# A lower bound from separate bonds, with squares for the couplings between them: one C–H σ bond and one C–N π bond of the cation [CH2+]N

The cation CH₄N⁺ (SMILES [CH2+]N). Bond lengths in Å: C–N 1.26; C–H3 1.09. We keep 4 electrons in 4 atom-centred combinations of RHF/cc-pVDZ orbitals, and freeze the other 12. They are 1 = sp(C→H3), 2 = s(H3), 3 = p(C), 4 = p(N). Only the Coulomb integrals (pp|qq) and the larger exchange integrals (pq|pq) are kept, and the mean field of the others is included in h.

H = Σ h_pq E_pq + ½ Σ (pq|rs) (E_pq E_rs − δ_qr E_ps), where E_pq = a†_p↑ a_q↑ + a†_p↓ a_q↓. It is defined by these rounded integrals, in units of 10 millihartree, with h_pq = h_qp and (pq|rs) = (qp|rs) = (rs|pq). Any others are zero.
h11 = −218, h22 = −169, h33 = −198, h44 = −190, h12 = −41, h34 = −16
(11|11) = 83, (11|22) = 51, (11|33) = 62, (11|44) = 34, (22|22) = 81, (22|33) = 38, (22|44) = 24, (33|33) = 63, (33|44) = 36, (44|44) = 72
(13|13) = 7

Proved bounds are rounded outwards, the gaps between them come from the printed numbers, and a number after “at most” is rounded up. Means, estimates and other approximate numbers below are rounded one at a time, so a list of them can miss its exact total in the last digit, and one that shows as zero may just be small. The bounds and gains that are used to compare choices come from unrounded coefficients, so a proof with rounded ones can differ from them. Choices that are combined are tuned again together, so their gains do not simply add.

The aim is to bound the lowest energy E of 4 electrons from below, while solving nothing larger than two orbitals. Write E12 for E_pq with p = 1 and q = 2, n1 = E11, T12 = E12 + E21, d1 = n1 (n1 − 1)/2 for double occupation, and |X|² = X†X.

An exchange integral K = (pq|pq) contributes −½ K n_p n_q − 2K S_p·S_q + K P_pq to H, where S_p is the spin in orbital p and P_pq = (E_pq² + E_qp²)/2 moves a pair. Between fragments, count its first term as part of the Coulomb repulsion.

## Choosing the fragments

Keep together pairs of orbitals that form bonds in the Hartree–Fock state, and give each fragment the number of electrons that it has there, rounded:
A: orbitals 1 and 2, joined by h12 = −41, with two electrons
B: orbitals 3 and 4, joined by h34 = −16, with two electrons
Solving each bond in the mean field of the rest gives occupations near m = (1.2, 0.8, 0.7, 1.3). The potential that these put on each orbital from the other fragments is (85.15, 57.8, 100.6, 60). Measure each fragment's excess of electrons Q, and each bond's dipole D, from them:
QA = n1 + n2 − 2, QB = n3 + n4 − 2
DA = (n1 − n2)/2 − 0.2, DB = (n3 − n4)/2 + 0.3

Then, with the mean field's double counting as the constant,
H = −148.42 + HA + HB + W − 14 S1·S3 + 7 P13
HA = −132.85 n1 − 111.2 n2 + 83 d1 + 81 d2 + 51 n1 n2 − 41 T12
HB = −97.4 n3 − 130 n4 + 63 d3 + 72 d4 + 36 n3 n4 − 16 T34
W = 38.625 QA QB + 19.25 QA DB + 15.25 QB DA + 10.5 DA DB

## A trial state

Each bond's lowest singlet comes from a 3 × 3 matrix. With the electrons created in the order of their orbitals, up before down, the fragments' states are close to
φA = 50|20⟩ + 49|↑↓⟩ − 49|↓↑⟩ + 33|02⟩, with ⟨HA⟩ ≈ −262.75 and ⟨DA²⟩ ≈ 0.40
φB = 17|20⟩ + 44|↑↓⟩ − 44|↓↑⟩ + 50|02⟩, with ⟨HB⟩ ≈ −215.86 and ⟨DB²⟩ ≈ 0.31
From the unrounded means, their product Φ has an energy of about −627.02. Mixing in a little of what the couplings do to it, in amounts that are tuned numerically with the whole of H, gives
ψ = (1 − 0.06 DA DB) Φ
and summing exactly over its determinants shows that E ≤ −627.11.

## A first bound

Each P_pq − 2 S_p·S_q is at least −1, as its two parts act on different occupations, so the exchange contributes at least −7. W has only cross terms, and since 2xy ≥ −x² − y², it becomes a sum of squares once enough of each Q² and D² is added. What is added is subtracted from that fragment's Hamiltonian. The amounts are tuned numerically. A Q² costs nothing so long as the fragment still prefers its own number of electrons, but a D² costs its mean value, so the tuning keeps those small.

Completing squares exactly, with the last Q eliminated, confirms that
W + 47.3 QA² + 29.1 QB² + 8.1 DA² + 10.5 DB² ≥ 0.
Subtract from each fragment's Hamiltonian all the terms that were added for it to complete squares, and also μQ, with μ = −38, which changes nothing as the Q add up to zero. Its lowest levels with each number of electrons, rounded down, are then these.

| fragment | 0 | 1 | 2 | 3 | 4 |
| --- | --- | --- | --- | --- | --- |
| A | −265.53 | −251.70 | −266.11 | −235.54 | −233.63 |
| B | −193.35 | −205.09 | −219.28 | −214.46 | −217.15 |

Adding the lowest of each gives E ≥ −148.42 − 7 − 266.11 − 219.28 = −640.81.

The lower bound is at most 13.70 below the upper bound. Evaluating each nonnegative part in ψ shows where that slack lies.

| part | slack |
| --- | --- |
| the bound on the exchange | 7.00 |
| the quadratic form | 6.35 |
| fragment A, above its lowest level | 0.16 |
| fragment B, above its lowest level | 0.19 |

## What to improve

The couplings lower the energy from Φ to ψ by only about 0.09, as they act at second order, while this bound pays for them at first order. The cure is to use squares whose large part gives zero on Φ.

With the best coefficients, better squares would gain this much (computed, not proved).

| better squares for | gain |
| --- | --- |
| the exchange | 5.18 |
| the dipoles | 5.97 |

Treat the exchange and the dipoles. Together they could gain about 12.24.

Besides rounding, two things can make a proof fall short: its tuning leaves safety margins, and it doesn't split a coupling between two fragments if either unrounded part would be under a fifth of it.

## Squares for the exchange

The spin S_p of one orbital in a bond turns the bond's singlet into its triplet. So does the anti-Hermitian spin current S_pq − S_qp, where S_pq = ½ a_p† σ a_q with σ the Pauli matrices. A combination Y of the two annihilates the singlet if, apart from its sign, the current's coefficient is the covalent amplitude divided by the sum of the ionic ones. Rounding that gives
Y1 = S1 − 0.59(S12 − S21)

For a spin S_r in another fragment, summing over components, |α Y_p + ½ τ S_r|²/α = τ S_p·S_r + α |Y_p|² + (τ²/4α) S_r², and α can grow until an excited level of p's fragment comes down to its ground state. With tuned values, and rounding up,
−14 S1·S3 + 60|Y1|² + 0.82 S3² ≥ 0

Removing a pair from orbital p, with b_p = a_p↓ a_p↑, either starts from Q > 0 in its fragment or ends at Q < −1. With brackets for the projectors on these, and e_p = 1 − n_p + d_p for an empty orbital, the squares |α b_p [Q > 0] + τ b_q|²/α + |α′ b_p† [Q < −1] + τ b_q†|²/α′ give, after rounding up,
7 P13 + 46 d1 [QA > 0] + 1.07 d3 + 78 e1 [QA < −1] + 0.63 e3 ≥ 0

## Squares for the dispersion

Give half of each product of two dipoles to each of its bonds. The terms of W with a dipole are then Σ D V, where the fields are
VA = 15.25 QB + 5.25 DB
VB = 19.25 QA + 5.25 DA
D doesn't vanish on a bond's state φ, but the anti-Hermitian current E_pq − E_qp excites φ in nearly the same way. So R = D + y (E_pq − E_qp) nearly annihilates it, when y minimizes the length of Rφ:
RA = DA − 0.41(E12 − E21), with ⟨|RA|²⟩ ≈ 0.002 in φA
RB = DB − 0.33(E34 − E43), with ⟨|RB|²⟩ ≈ 0.014 in φB
The current drops out of the cross term of the square w |R + V/2w|² = w |R|² + D V + V²/4w, because it commutes with V. That replaces D V by −V²/4w, a polarization energy, and subtracts w |R|² from the bond's Hamiltonian. So w can grow until that brings one of the bond's other levels down to φ. Tuning all the coefficients together gives w = 31.6 for A and w = 17.6 for B. What is left of W is its terms with two Q, which we call W′.

## The improved bound

Completing squares exactly, with the last Q eliminated, confirms that
W′ − VA²/126.4 − VB²/70.4 + 30.5 QA² + 24.3 QB² + 0.8 DA² + 0.4 DB² ≥ 0.
Subtract from each fragment's Hamiltonian all the terms that were added for it to complete squares, and also μQ, with μ = −30, which changes nothing as the Q add up to zero. Its lowest levels with each number of electrons, rounded down, are then these.

| fragment | 0 | 1 | 2 | 3 | 4 |
| --- | --- | --- | --- | --- | --- |
| A | −261.30 | −262.29 | −263.17 | −262.58 | −229.40 |
| B | −159.45 | −191.59 | −216.98 | −216.70 | −215.69 |

Adding the lowest of each gives E ≥ −148.42 − 263.17 − 216.98 = −628.57.

The lower bound is at most 1.46 below the upper bound. Evaluating each nonnegative part in ψ shows where that slack lies.

| part | slack |
| --- | --- |
| the squares for S1·S3 | 0.36 |
| the squares for P13 | 0.28 |
| the square with RA | 0.08 |
| the square with RB | 0.34 |
| the quadratic form | 0.22 |
| fragment A, above its lowest level | 0.06 |
| fragment B, above its lowest level | 0.12 |

## Result

So −628.57 ≤ E ≤ −627.11 is proved for this Hamiltonian. The window is 1.46 wide (about 15 millihartree). Diagonalizing in floating point gives E ≈ −627.29, which isn't part of the proof.

# The same method for two Zn–C σ bonds and one empty orbital of dimethylzinc

Dimethylzinc (C₂H₆Zn, SMILES C[Zn]C, with its heavy atoms numbered from the left). Bond lengths in Å: C1–Zn, Zn–C3 2.04. We keep 4 electrons in 5 atom-centred combinations of RHF/def2-SVP orbitals, and freeze the other 44. They are 1 = sp(C1→Zn), 2 = sp(Zn→C1), 3 = sp(Zn→C3), 4 = sp(C3→Zn), 5 = p(Zn). Only the Coulomb integrals (pp|qq) and the larger exchange integrals (pq|pq) are kept, and the mean field of the others is included in h.

H = Σ h_pq E_pq + ½ Σ (pq|rs) (E_pq E_rs − δ_qr E_ps), where E_pq = a†_p↑ a_q↑ + a†_p↓ a_q↓. It is defined by these rounded integrals, in units of 10 millihartree, with h_pq = h_qp and (pq|rs) = (qp|rs) = (rs|pq). Any others are zero.
h11 = −123, h22 = −92, h33 = −92, h44 = −123, h55 = −85, h12 = −24, h13 = 5, h14 = −4, h23 = −18, h24 = 5, h34 = −24
(11|11) = 73, (11|22) = 36, (11|33) = 20, (11|44) = 15, (11|55) = 25, (22|22) = 39, (22|33) = 27, (22|44) = 20, (22|55) = 32, (33|33) = 39, (33|44) = 36, (33|55) = 32, (44|44) = 73, (44|55) = 25, (55|55) = 34
(25|25) = 5, (35|35) = 5

The aim is to bound the lowest energy E of 4 electrons from below, while solving nothing larger than two orbitals.

## Choosing the fragments

Keep together pairs of orbitals that form bonds in the Hartree–Fock state, and give each fragment the number of electrons that it has there, rounded:
A: orbitals 1 and 2, joined by h12 = −24, with two electrons
B: orbitals 3 and 4, joined by h34 = −24, with two electrons
C: orbital 5, with no electrons
Solving each bond in the mean field of the rest gives occupations near m = (1.3, 0.7, 0.7, 1.3, 0). The potential that these put on each orbital from the other fragments is (33.5, 44.9, 44.9, 33.5, 106.3). Measure each fragment's excess of electrons Q, and each bond's dipole D, from them:
QA = n1 + n2 − 2, QB = n3 + n4 − 2, QC = n5
DA = (n1 − n2)/2 − 0.3, DB = (n3 − n4)/2 + 0.3

Then, with the mean field's double counting as the constant,
H = −74.98 + HA + HB + HC + W + 5 T13 − 4 T14 − 18 T23 + 5 T24 − 10 S2·S5 + 5 P25 − 10 S3·S5 + 5 P35
HA = −89.5 n1 − 47.1 n2 + 73 d1 + 39 d2 + 36 n1 n2 − 24 T12
HB = −47.1 n3 − 89.5 n4 + 39 d3 + 73 d4 + 36 n3 n4 − 24 T34
HC = 21.3 n5 + 34 d5
W = 20.5 QA QB + 27.25 QA QC + 6 QA DB + 27.25 QB QC − 6 QB DA − 4.5 QC DA + 4.5 QC DB − 2 DA DB

## A trial state

Each bond's lowest singlet comes from a 3 × 3 matrix. With the electrons created in the order of their orbitals, up before down, the fragments' states are close to
φA = 50|20⟩ + 40|↑↓⟩ − 40|↓↑⟩ + 21|02⟩, with ⟨HA⟩ ≈ −143.93 and ⟨DA²⟩ ≈ 0.37
φB = 21|20⟩ + 40|↑↓⟩ − 40|↓↑⟩ + 50|02⟩, with ⟨HB⟩ ≈ −143.93 and ⟨DB²⟩ ≈ 0.37
φC = |0⟩, with ⟨HC⟩ ≈ 0.00
From the unrounded means, their product Φ has an energy of about −362.85. Mixing in a little of what the couplings do to it, in amounts that are tuned numerically with the whole of H, gives
ψ = (1 + 0.03 DA DB − 0.06 E13 + 0.03 E14 + 0.12 E23 + 0.12 E32 + 0.03 E41 − 0.06 E42) Φ
and summing exactly over its determinants shows that E ≤ −364.35.

## A first bound

Each T lies between −2 and 2, so the hops between fragments contribute at least −64. Each P_pq − 2 S_p·S_q is at least −1, as its two parts act on different occupations, so the exchange contributes at least −10.

Completing squares exactly, with the last Q eliminated, confirms that
W + 33.6 QA² + 33.6 QB² + 5.9 QC² + 1.4 DA² + 1.4 DB² ≥ 0.
Subtract from each fragment's Hamiltonian all the terms that were added for it to complete squares, and also μQ, with μ = −4, which changes nothing as the Q add up to zero. Its lowest levels with each number of electrons, rounded down, are then these.

| fragment | 0 | 1 | 2 | 3 | 4 |
| --- | --- | --- | --- | --- | --- |
| A | −142.53 | −138.13 | −144.48 | −131.28 | −143.73 |
| B | −142.53 | −138.13 | −144.48 | −131.28 | −143.73 |
| C | 0.00 | 19.40 | 61.00 | none | none |

Adding the lowest of each gives E ≥ −74.98 − 64 − 10 − 144.48 − 144.48 = −437.94.

The lower bound is at most 73.59 below the upper bound.

| part | slack |
| --- | --- |
| the bound on the hops | 61.50 |
| the bound on the exchange | 10.00 |
| the quadratic form | 1.71 |
| fragment A, above its lowest level | 0.19 |
| fragment B, above its lowest level | 0.19 |
| fragment C, above its lowest level | 0.00 |

## What to improve

The couplings lower the energy from Φ to ψ by only about 1.50, as they act at second order, while this bound pays for them at first order.

For the hops, it may help to use each bond's bonding and antibonding orbitals, which are nearly full and nearly empty unless the bond is stretched. Name them after the bond, with a star for antibonding. Before normalizing, simple ones are
A = (4, 3) and A* = (3, −4) on orbitals 1 and 2, with ⟨nA*⟩ ≈ 0.02 in φA
B = (3, 4) and B* = (4, −3) on orbitals 3 and 4, with ⟨nB*⟩ ≈ 0.02 in φB
Between the normalized orbitals, the hops are
−4.24 T(A, B) − 5.32 T(A, B*) + 5.32 T(A*, B) + 17.76 T(A*, B*)

With the best coefficients, better squares would gain this much (computed, not proved).

| better squares for | gain |
| --- | --- |
| the hops as they stand | 12.55 |
| the hops in terms of bonding and antibonding orbitals | 55.97 |
| the exchange | 9.87 |
| the dipoles | 0.95 |

The gain for the dipoles alone is no more than 2% of the gap between the bounds, so we don't try those squares together with the others.

Combined with the exchange, the two ways of treating the hops would gain about 19.92 and 65.52 in all, when tuned together. Treat the hops in terms of bonding and antibonding orbitals and the exchange.

## Squares for the hops that Pauli's principle blocks

A hop τ T between two nearly full orbitals p and q can hardly act. Summing over spin, |α a_p† − τ a_q†|²/α = τ T_pq + α (2 − n_p) + (τ²/α)(2 − n_q), in which both new terms nearly vanish on Φ. Between two nearly empty orbitals, use |α a_p + τ a_q|²/α in the same way. With α tuned, and rounding up,
−4.24 T(A, B) + 4.24(2 − nA) + 4.24(2 − nB) ≥ 0
17.76 T(A*, B*) + 17.7 nA* + 17.83 nB* ≥ 0

## Squares for the charge transfer

Let [Q > 0] and [Q < 0] project on too many and too few electrons in the fragment of orbital p. Removing an electron from p either starts from Q > 0 or ends at Q < 0, so, summing over spin,
|α a_p [Q > 0] + τ a_q|²/α + |α′ a_p† [Q < 0] − τ a_q†|²/α′ = τ T_pq + α n_p [Q > 0] + (τ²/α) n_q + α′ (2 − n_p) [Q < 0] + (τ²/α′)(2 − n_q).
The terms with α and α′ act only on ionized fragments, whose levels have room to come down. A hop's coefficient can be split into a part τ for each of its ends, to use the room in both fragments. With tuned values, and rounding up,
−1.28 T(A, B*) + 1.27 nA [QA > 0] + 1.3 nB* + 4.5(2 − nA) [QA < 0] + 0.37(2 − nB*) ≥ 0
−4.04 T(A, B*) + 14 nB* [QB > 0] + 1.17 nA + 3.61(2 − nB*) [QB < 0] + 4.53(2 − nA) ≥ 0
4.04 T(A*, B) + 14 nA* [QA > 0] + 1.17 nB + 3.61(2 − nA*) [QA < 0] + 4.53(2 − nB) ≥ 0
1.28 T(A*, B) + 1.27 nB [QB > 0] + 1.3 nA* + 4.5(2 − nB) [QB < 0] + 0.37(2 − nA*) ≥ 0

## Squares for the exchange

The spin S_p of one orbital in a bond turns the bond's singlet into its triplet. So does the anti-Hermitian spin current S_pq − S_qp, where S_pq = ½ a_p† σ a_q with σ the Pauli matrices. A combination Y of the two annihilates the singlet if, apart from its sign, the current's coefficient is the covalent amplitude divided by the sum of the ionic ones. Rounding that gives
Y2 = S2 + 0.56(S12 − S21)
Y3 = S3 − 0.56(S34 − S43)

The spin of a filled or empty orbital gives zero on Φ as it is, so there Y_p = S_p. With tuned values, and rounding up,
−10 S2·S5 + 2.55|Y2|² + 9.82 S5² ≥ 0
−10 S3·S5 + 2.55|Y3|² + 9.82 S5² ≥ 0

Removing a pair from orbital p, with b_p = a_p↓ a_p↑, either starts from Q > 0 in its fragment or ends at Q < −1. With brackets for the projectors on these, and e_p = 1 − n_p + d_p for an empty orbital, the squares |α b_p [Q > 0] + τ b_q|²/α + |α′ b_p† [Q < −1] + τ b_q†|²/α′ give
5 P25 + 15.8 d5 [QC > 0] + 1.59 d2 ≥ 0
5 P35 + 15.8 d5 [QC > 0] + 1.59 d3 ≥ 0

## The improved bound

Completing squares exactly, with the last Q eliminated, confirms that
W + 13.9 QA² + 13.9 QB² + 15.5 QC² + 3.6 DA² + 3.6 DB² ≥ 0.
Subtract from each fragment's Hamiltonian all the terms that were added for it to complete squares, and also μQ, with μ = −9, which changes nothing as the Q add up to zero. Its lowest levels with each number of electrons, rounded down, are then these.

| fragment | 0 | 1 | 2 | 3 | 4 |
| --- | --- | --- | --- | --- | --- |
| A | −108.43 | −148.23 | −149.02 | −147.86 | −127.60 |
| B | −108.43 | −148.25 | −149.02 | −148.01 | −127.86 |
| C | 0.00 | 0.07 | 1.00 | none | none |

Adding the lowest of each gives E ≥ −74.98 − 149.02 − 149.02 = −373.02.

The lower bound is at most 8.67 below the upper bound.

| part | slack |
| --- | --- |
| the squares for T(A, B) | 0.15 |
| the squares for T(A, B*) | 2.12 |
| the squares for T(A*, B) | 2.12 |
| the squares for T(A*, B*) | 1.06 |
| the squares for S2·S5 | 0.01 |
| the squares for P25 | 0.12 |
| the squares for S3·S5 | 0.01 |
| the squares for P35 | 0.12 |
| the quadratic form | 2.71 |
| fragment A, above its lowest level | 0.12 |
| fragment B, above its lowest level | 0.12 |
| fragment C, above its lowest level | 0.00 |
| rounding of the total and of the rows above | 0.01 |

## Result

So −373.02 ≤ E ≤ −364.35 is proved for this Hamiltonian. The window is 8.67 wide (about 87 millihartree). Diagonalizing in floating point gives E ≈ −364.61, which isn't part of the proof.

# The same method for two As–H σ bonds of arsine

Arsine (AsH₃, SMILES [AsH3]). Bond lengths in Å: As–H2, As–H3 1.50. We keep 4 electrons in 4 atom-centred combinations of RHF/def2-SVP orbitals, and freeze the other 32. They are 1 = sp(As→H2), 2 = s(H2), 3 = sp(As→H3), 4 = s(H3). Only the Coulomb integrals (pp|qq) and the larger exchange integrals (pq|pq) are kept, and the mean field of the others is included in h.

H = Σ h_pq E_pq + ½ Σ (pq|rs) (E_pq E_rs − δ_qr E_ps), where E_pq = a†_p↑ a_q↑ + a†_p↓ a_q↓. It is defined by these rounded integrals, in units of 10 millihartree, with h_pq = h_qp and (pq|rs) = (qp|rs) = (rs|pq). Any others are zero.
h11 = −138, h22 = −144, h33 = −138, h44 = −144, h12 = −27, h13 = −2, h14 = −7, h23 = −7, h34 = −27
(11|11) = 47, (11|22) = 38, (11|33) = 40, (11|44) = 29, (22|22) = 78, (22|33) = 29, (22|44) = 24, (33|33) = 47, (33|44) = 38, (44|44) = 78
(13|13) = 4

The aim is to bound the lowest energy E of 4 electrons from below, while solving nothing larger than two orbitals.

## Choosing the fragments

Keep together pairs of orbitals that form bonds in the Hartree–Fock state, and give each fragment the number of electrons that it has there, rounded:
A: orbitals 1 and 2, joined by h12 = −27, with two electrons
B: orbitals 3 and 4, joined by h34 = −27, with two electrons
Solving each bond in the mean field of the rest gives occupations near m = (1, 1, 1, 1). The potential that these put on each orbital from the other fragments is (67, 53, 67, 53). Measure each fragment's excess of electrons Q, and each bond's dipole D, from them:
QA = n1 + n2 − 2, QB = n3 + n4 − 2
DA = (n1 − n2)/2, DB = (n3 − n4)/2

Then, with the mean field's double counting as the constant,
H = −120 + HA + HB + W − 2 T13 − 7 T14 − 7 T23 − 8 S1·S3 + 4 P13
HA = −71 n1 − 91 n2 + 47 d1 + 78 d2 + 38 n1 n2 − 27 T12
HB = −71 n3 − 91 n4 + 47 d3 + 78 d4 + 38 n3 n4 − 27 T34
W = 30 QA QB + 7 QA DB + 7 QB DA + 4 DA DB

## A trial state

Each bond's lowest singlet comes from a 3 × 3 matrix. With the electrons created in the order of their orbitals, up before down, the fragments' states are close to
φA = 37|20⟩ + 50|↑↓⟩ − 50|↓↑⟩ + 43|02⟩, with ⟨HA⟩ ≈ −167.24 and ⟨DA²⟩ ≈ 0.39
φB = 37|20⟩ + 50|↑↓⟩ − 50|↓↑⟩ + 43|02⟩, with ⟨HB⟩ ≈ −167.24 and ⟨DB²⟩ ≈ 0.39
From the unrounded means, their product Φ has an energy of about −454.46. Mixing in a little of what the couplings do to it, in amounts that are tuned numerically with the whole of H, gives
ψ = (1 − 0.03 DA DB + 0.02 E13 + 0.05 E14 + 0.03 E23 + 0.02 E31 + 0.05 E32 + 0.03 E41) Φ
and summing exactly over its determinants shows that E ≤ −454.63.

## A first bound

Each T lies between −2 and 2, so the hops between fragments contribute at least −32. Each P_pq − 2 S_p·S_q is at least −1, as its two parts act on different occupations, so the exchange contributes at least −4.

Completing squares exactly, with the last Q eliminated, confirms that
W + 35.8 QA² + 35.8 QB² + 2.6 DA² + 2.6 DB² ≥ 0.
Subtract from each fragment's Hamiltonian all the terms that were added for it to complete squares, and also μQ, with μ = −12, which changes nothing as the Q add up to zero. Its lowest levels with each number of electrons, rounded down, are then these.

| fragment | 0 | 1 | 2 | 3 | 4 |
| --- | --- | --- | --- | --- | --- |
| A | −167.20 | −158.25 | −168.28 | −156.51 | −166.20 |
| B | −167.20 | −158.25 | −168.28 | −156.51 | −166.20 |

Adding the lowest of each gives E ≥ −120 − 32 − 4 − 168.28 − 168.28 = −492.56.

The lower bound is at most 37.93 below the upper bound.

| part | slack |
| --- | --- |
| the bound on the hops | 31.70 |
| the bound on the exchange | 4.00 |
| the quadratic form | 2.10 |
| fragment A, above its lowest level | 0.06 |
| fragment B, above its lowest level | 0.06 |
| rounding of the total and of the rows above | 0.01 |

## What to improve

The couplings lower the energy from Φ to ψ by only about 0.17, as they act at second order, while this bound pays for them at first order.

For the hops, it may help to use each bond's bonding and antibonding orbitals, which are nearly full and nearly empty unless the bond is stretched. Before normalizing, simple ones are
A = (1, 1) and A* = (1, −1) on orbitals 1 and 2, with ⟨nA*⟩ ≈ 0.03 in φA
B = (1, 1) and B* = (1, −1) on orbitals 3 and 4, with ⟨nB*⟩ ≈ 0.03 in φB
Between the normalized orbitals, the hops are
−8 T(A, B) − T(A, B*) − T(A*, B) + 6 T(A*, B*)

With the best coefficients, better squares would gain this much (computed, not proved).

| better squares for | gain |
| --- | --- |
| the hops as they stand | 16.85 |
| the hops in terms of bonding and antibonding orbitals | 30.68 |
| the exchange | 3.51 |
| the dipoles | 1.89 |

Combined with the exchange and the dipoles, the two ways of treating the hops would gain about 23.67 and 36.05 in all, when tuned together. Treat the hops in terms of bonding and antibonding orbitals, the exchange and the dipoles.

## Squares for the hops that Pauli's principle blocks

With α tuned, and rounding up,
−8 T(A, B) + 8(2 − nA) + 8(2 − nB) ≥ 0
6 T(A*, B*) + 6 nA* + 6 nB* ≥ 0

## Squares for the charge transfer

With tuned values, and rounding up,
−0.5 T(A, B*) + 1.5 nA [QA > 0] + 0.17 nB* + 10(2 − nA) [QA < 0] + 0.03(2 − nB*) ≥ 0
−0.5 T(A, B*) + 9.8 nB* [QB > 0] + 0.03 nA + 1.8(2 − nB*) [QB < 0] + 0.14(2 − nA) ≥ 0
−0.5 T(A*, B) + 9.8 nA* [QA > 0] + 0.03 nB + 1.8(2 − nA*) [QA < 0] + 0.14(2 − nB) ≥ 0
−0.5 T(A*, B) + 1.5 nB [QB > 0] + 0.17 nA* + 10(2 − nB) [QB < 0] + 0.03(2 − nA*) ≥ 0

## Squares for the exchange

The spin S_p of one orbital in a bond turns the bond's singlet into its triplet. So does the anti-Hermitian spin current S_pq − S_qp, where S_pq = ½ a_p† σ a_q with σ the Pauli matrices. A combination Y of the two annihilates the singlet if, apart from its sign, the current's coefficient is the covalent amplitude divided by the sum of the ionic ones. Rounding that gives
Y1 = S1 − 0.63(S12 − S21)
Y3 = S3 − 0.63(S34 − S43)

With tuned values, and rounding up,
−4 S1·S3 + 15|Y1|² + 0.27 S3² ≥ 0
−4 S1·S3 + 15|Y3|² + 0.27 S1² ≥ 0

Removing a pair from orbital p, with b_p = a_p↓ a_p↑, either starts from Q > 0 in its fragment or ends at Q < −1. With brackets for the projectors on these, and e_p = 1 − n_p + d_p for an empty orbital, the squares |α b_p [Q > 0] + τ b_q|²/α + |α′ b_p† [Q < −1] + τ b_q†|²/α′ give
2 P13 + 11 d1 [QA > 0] + 0.37 d3 + 22 e1 [QA < −1] + 0.19 e3 ≥ 0
2 P13 + 11 d3 [QB > 0] + 0.37 d1 + 22 e3 [QB < −1] + 0.19 e1 ≥ 0

## Squares for the dispersion

The terms of W with a dipole are then Σ D V, where the fields are
VA = 7 QB + 2 DB
VB = 7 QA + 2 DA
D doesn't vanish on a bond's state φ, but the anti-Hermitian current E_pq − E_qp excites φ in nearly the same way. So R = D + y (E_pq − E_qp) nearly annihilates it, when y minimizes the length of Rφ:
RA = DA − 0.4(E12 − E21), with ⟨|RA|²⟩ ≈ 0.004 in φA
RB = DB − 0.4(E34 − E43), with ⟨|RB|²⟩ ≈ 0.004 in φB
Tuning all the coefficients together gives w = 7.9 for A and w = 7.9 for B.

## The improved bound

Completing squares exactly, with the last Q eliminated, confirms that
W′ − VA²/31.6 − VB²/31.6 + 19 QA² + 19 QB² + 0.3 DA² + 0.3 DB² ≥ 0.
Subtract from each fragment's Hamiltonian all the terms that were added for it to complete squares, and also μQ, with μ = −14, which changes nothing as the Q add up to zero. Its lowest levels with each number of electrons, rounded down, are then these.

| fragment | 0 | 1 | 2 | 3 | 4 |
| --- | --- | --- | --- | --- | --- |
| A | −166.13 | −167.71 | −168.31 | −166.76 | −141.37 |
| B | −166.13 | −167.71 | −168.31 | −166.76 | −141.37 |

Adding the lowest of each gives E ≥ −120 − 168.31 − 168.31 = −456.62.

The lower bound is at most 1.99 below the upper bound.

| part | slack |
| --- | --- |
| the squares for T(A, B) | 0.36 |
| the squares for T(A, B*) | 0.07 |
| the squares for T(A*, B) | 0.07 |
| the squares for T(A*, B*) | 0.28 |
| the squares for S1·S3 | 0.26 |
| the squares for P13 | 0.23 |
| the square with RA | 0.07 |
| the square with RB | 0.07 |
| the quadratic form | 0.15 |
| fragment A, above its lowest level | 0.21 |
| fragment B, above its lowest level | 0.21 |
| rounding of the total and of the rows above | 0.01 |

## Result

So −456.62 ≤ E ≤ −454.63 is proved for this Hamiltonian. The window is 1.99 wide (about 20 millihartree). Diagonalizing in floating point gives E ≈ −454.72, which isn't part of the proof.